A one-dimensional atom ABC with contact forces

The real line holds one particle A of mass 5 and charge −1, one particle B of mass 9 and charge 1 and a fixed centre C of charge 1. H = Σpᵢ²/2mᵢ + Σgᵢⱼδ(xᵢ − xⱼ) over three pairs (ħ = 1), with the charges' products g(AB) = −1, g(AC) = −1 and g(BC) = 1. Is ABC stable, and where is the bottom E of its spectrum?

Decimal bounds, including those on the margin of stability, are rounded outwards (lower ones down, upper ones up). Percentages come from the printed bounds.

A pair of reduced mass μ has the cusp exp(−κ|x|), with κ = −μg: κ(AB) = 1 × 45/14 = 45/14, κ(AC) = 1 × 5 = 5 and κ(BC) = −1 × 9 = −9. So AB is bound at −½ × 45/14 × 1 = −45/28 and AC is bound at −½ × 5 × 1 = −5/2.

Share each particle's kinetic energy equally among its attractive pairs (two for A, one for B), which then have reduced masses μ(AB) = 90/19 and μ(AC) = 10. Dropping the BC repulsion leaves E ≥ −Σμg²/2 = −140/19 ≥ −7.3685.

Barta: E is at least the least Hψ/ψ of any positive ψ. The product ψ of the three cusps cancels every δ, and decays in each gap at the rate a = Σκ of the pairs spanning it. With vᵢ = −∂ᵢ ln ψ/mᵢ, the three orderings up to reflection have
ordering | a | v | Hψ/ψ = −Σ½mv²
ABC | 115/14, −4 | −23/14, 19/14, 0 | −2645/392 − 3249/392 = −421/28
ACB | 115/14, −81/14 | −23/14, 0, −9/14 | −2645/392 − 729/392 = −241/28
BAC | −81/14, −4 | 9/14, −5/14, 0 | −729/392 − 125/392 = −61/28
The least value, in ABC, proves E ≥ −421/28 ≥ −15.0358. The rate between B and AC is −81/14, so ψ is not normalizable and is no trial state.

The v need not be a gradient. Squaring ∂ᵢ + mᵢvᵢ proves E ≥ −max Σ½mv² whenever the separation speeds of two neighbours, before and after their exchange, add up to at least −2g: 2 for AB, 2 for AC and −2 for BC. The centre C keeps v = 0. The optimum rounds to this, with v reversed and negated in mirror images.
ordering | v | Σ½mv²
ABC | −1.1, 0.61, 0 | 4.69945
ACB | −1.37, 0, 0 | 4.69225
BAC | −0.92, −0.63, 0 | 4.80105
In ACB, for instance, AC has 1.37 + 0.63 = 2 with CAB and CB has 0 − 0.61 = −0.61 with ABC. Hence E ≥ −4.80105.

For an upper bound, let the rate in a gap depend freely on the two groups that it separates: a = 6.4 for A–BC, 1.2 for B–AC and 4.3 for C–AB.
ordering | probability, rounded to sum to 1 | v | Σ½mv² | contacts Σga
ABC | 0.1008 | −1.28, 7/30, 0 | 4.341 | −6.4 + 4.3 = −2.1
ACB | 0.3614 | −1.28, 0, 2/15 | 4.176 | −6.4 + 1.2 = −5.2
BAC | 0.5378 | −2/15, −0.62, 0 | 1.041 | −1.2 − 4.3 = −5.5
The unrounded entries give E ≤ −2.5421, and sums of 3, 8 and 24 such functions give −2.8359, −3.0089 and −3.0450 (0.64 s).

Against E ≤ −3.0450, relative gaps are 142% for shared kinetic energy, 394% for Barta and 55% for the unrounded v, whose bound is −4.7211 (8 ms). Dropping the BC repulsion lowers that to −5.107. Uncertified, the optimum's multipliers (and the trial state) give probability 0.242 (0.454) to BAC, 0.398 (0.368) to ACB and 0.360 (0.178) to ABC, while ⟨δ⟩ is 3.97 (2.24) for AB, 5.48 (4.48) for AC and under 0.01 (0.62) for BC.

Thresholds are −5/2 for B + AC, −45/28 for C + AB and 0 for A + BC. So ABC is stable, by at least 0.5450 and at most 2.2211, against B + AC.